Sums of squares for a spin-½ chain with XX, X and Z terms

Each site n ∈ ℤ has a spin ½, with Pauli matrices Xₙ, Yₙ, Zₙ, and

H = Σₙ [XₙXₙ₊₁ + 0.5 Xₙ + 0.75 Zₙ].

Bound the ground-state energy per site, e, by writing H as a constant plus squares.

Bounds are rounded outwards (lower ones down, upper ones up). Gaps come from the printed numbers.

Term by term, e ≥ −2.25. Anticommuting terms do better: (X₁X₂ + 0.75Z₁)² = 1.5625, which leaves 0.5X₁, so e ≥ −1.25 − 0.5 = −1.75.

A square A†A has a nonnegative mean, and a Pauli string's lies in [−1, 1]. Write ≃ for equality once summed over translates.
A = 1 + iY₁ + 4X₂ − 2iY₂ + 4X₃ − iY₃ has A†A = 39 + 8X₂ + 16Z₂ + 8X₃ + 8Z₃ − 4Y₁Y₂ + 32X₂X₃ + 4Y₂Y₃ − 2Y₁Y₃ ≃ 39 + 16X₁ + 24Z₁ + 32X₁X₂ − 2Y₁Y₃.
The summand of H is then ≃ 0.03125 A†A − 1.21875 + 0.0625 Y₁Y₃, so e ≥ −1.21875 − 0.0625 = −1.28125.

A better choice:
B = 10 + 2iY₂ + 7Z₂ + 2X₃ + 2Z₃ + 4iX₁Y₂ + 7X₂X₃ has B†B = 226 + 16X₁ + 56X₂ + 140Z₂ + 40X₃ + 40Z₃ + 56X₁X₂ + 140X₂X₃ + 28Z₂Z₃ − 56X₁Z₂X₃ ≃ 226 + 112X₁ + 180Z₁ + 196X₁X₂ + 28Z₁Z₂ − 56X₁Z₂X₃.
C = 10 + 2X₄ + 5Z₄ − 3iX₁Y₂ − 4iX₂Y₃ + 4iY₂X₃ + 7X₃X₄ + 2X₄X₅ has C†C = 223 + 28X₃ + 40X₄ + 100Z₄ + 8X₅ − 32Z₂Z₃ + 140X₃X₄ + 40X₄X₅ − 24X₁X₃ + 28X₃X₅ + 56X₂Z₃X₄ ≃ 223 + 76X₁ + 100Z₁ + 180X₁X₂ − 32Z₁Z₂ + 4X₁X₃ + 56X₁Z₂X₃.
The summand of H is then ≃ 0.0028 B†B + 0.00245 C†C − 1.17915 + 0.0002 X₁ + 0.001 Z₁ + 0.0102 X₁X₂ − 0.0098 X₁X₃ + 0.0196 X₁Z₂X₃, so e ≥ −1.21995, after subtracting the sizes of the leftover strings.

A better choice:
D = 9 + 3X₂ + 12Z₂ + X₃ + 8iX₁Y₂ + 3Z₁Z₂ + 4X₂X₃ has D†D = 324 + 72Z₁ + 62X₂ + 216Z₂ + 42X₃ + 192X₁X₂ − 48X₁Z₂ + 54Z₁Z₂ + 78X₂X₃ + 24Z₂X₃ − 64X₁Z₂X₃ + 6Z₁Z₂X₃ ≃ 324 + 104X₁ + 288Z₁ + 270X₁X₂ − 48X₁Z₂ + 24Z₁X₂ + 54Z₁Z₂ − 64X₁Z₂X₃ + 6Z₁Z₂X₃.
E = 12 + 2X₂ + 3X₃ + 10Z₃ + 8X₂X₃ + 5iY₃X₄ + 2X₁Z₂X₃ has E†E = 350 + 96X₂ + 104X₃ + 240Z₃ + 12X₁Z₂ + 204X₂X₃ + 40X₂Z₃ + 100X₃X₄ − 30Z₃X₄ + 48X₁Z₂X₃ − 80X₂Z₃X₄ − 20X₁Z₂Z₃X₄ ≃ 350 + 200X₁ + 240Z₁ + 304X₁X₂ + 52X₁Z₂ − 30Z₁X₂ − 32X₁Z₂X₃ − 20X₁Z₂Z₃X₄.
F = 12 + 2X₂ + X₃ − 5Z₁Z₂ + 11X₂X₃ + 2iX₃Y₄ − 5iY₃X₄ + 5X₁Z₂X₃ has F†F = 349 + 70X₂ + 68X₃ + 10X₁Z₂ − 120Z₁Z₂ + 268X₂X₃ + 10Z₃X₄ − 20Z₃Z₄ + 120X₁Z₂X₃ − 10Z₁Z₂X₃ + 110X₂Z₃X₄ + 50X₁Z₂Z₃X₄ ≃ 349 + 138X₁ + 268X₁X₂ + 10X₁Z₂ + 10Z₁X₂ − 140Z₁Z₂ + 230X₁Z₂X₃ − 10Z₁Z₂X₃ + 50X₁Z₂Z₃X₄.
The summand of H is then ≃ 0.00151 D†D + 0.00131 E†E + 0.00058 F†F − 1.15016 + 0.00092 X₁ + 0.00072 Z₁ + 0.03862 X₁X₂ − 0.00144 X₁Z₂ − 0.00274 Z₁X₂ − 0.00034 Z₁Z₂ + 0.00516 X₁Z₂X₃ − 0.00326 Z₁Z₂X₃ − 0.0028 X₁Z₂Z₃X₄, so e ≥ −1.20616, after subtracting the sizes of the leftover strings.

Matrix-product states of bond dimension χ give e ≤ −1.1555 (χ = 2) and −1.1556 (χ = 4 to 32). From its unrounded means, the best has ⟨D†D⟩ = 6.2, ⟨E†E⟩ = 5.95 and ⟨F†F⟩ = 18.1. With their weights these contribute 0.0094 + 0.0078 + 0.0105 = 0.0277 to its excess of about 0.0506 over −1.20616, and the leftover strings the rest. The best product state found has −1.14872, which puts the correlation energy at about 0.00688. Gaps to −1.1556 below are fractions of that.

A semidefinite program finds the best squares built from all strings, of limited length, in a window of sites, with leftover terms of H bounded by their size:

most factors | most sites spanned | window | strings | e ≥ | gap | time
1 | 1 | 4 | 13 | −1.221 | 951% | 0.01 s
1 | 1 | 12 | 37 | −1.207 | 747% | 0.03 s
2 | 2 | 4 | 40 | −1.175 | 282% | 0.02 s
2 | 2 | 10 | 112 | −1.1613 | 83% | 0.3 s
2 | 3 | 6 | 100 | −1.1621 | 94% | 0.2 s
3 | 3 | 4 | 112 | −1.175 | 282% | 0.1 s
3 | 3 | 6 | 208 | −1.1619 | 92% | 2 s
2 | 3 | 10 | 184 | −1.1583 | 39% | 2 s

So −1.1583 ≤ e ≤ −1.1556. The lower bound comes from the row (2, 3, 10), by a separate certificate that is not printed. The row (2, 2, 10) falls from −1.1613 to −1.1627 when the squares may not use Xₙ anywhere, −1.1624 without XₙXₙ₊₁, −1.1623 without XₙYₙ₊₁, −1.1623 without YₙXₙ₊₁, −1.1622 without Zₙ, −1.1622 without the identity, −1.1621 without Yₙ and −1.1616 without ZₙXₙ₊₁. Other strings, which it uses no more than these, were not tested.

uncertified mean | best row's optimum | trial state
XₙXₙ₊₁ | −0.799 | −0.810
Xₙ | −0.041 | −0.039
Zₙ | −0.452 | −0.435
XₙZₙ₊₁ | 0.097 | 0.094
ZₙXₙ₊₁ | 0.097 | 0.094
ZₙZₙ₊₁ | 0.295 | 0.260
XₙZₙ₊₁Xₙ₊₂ | −0.289 | −0.290
ZₙZₙ₊₁Xₙ₊₂ | −0.032 | −0.023
XₙZₙ₊₁Zₙ₊₂Xₙ₊₃ | −0.147 | −0.148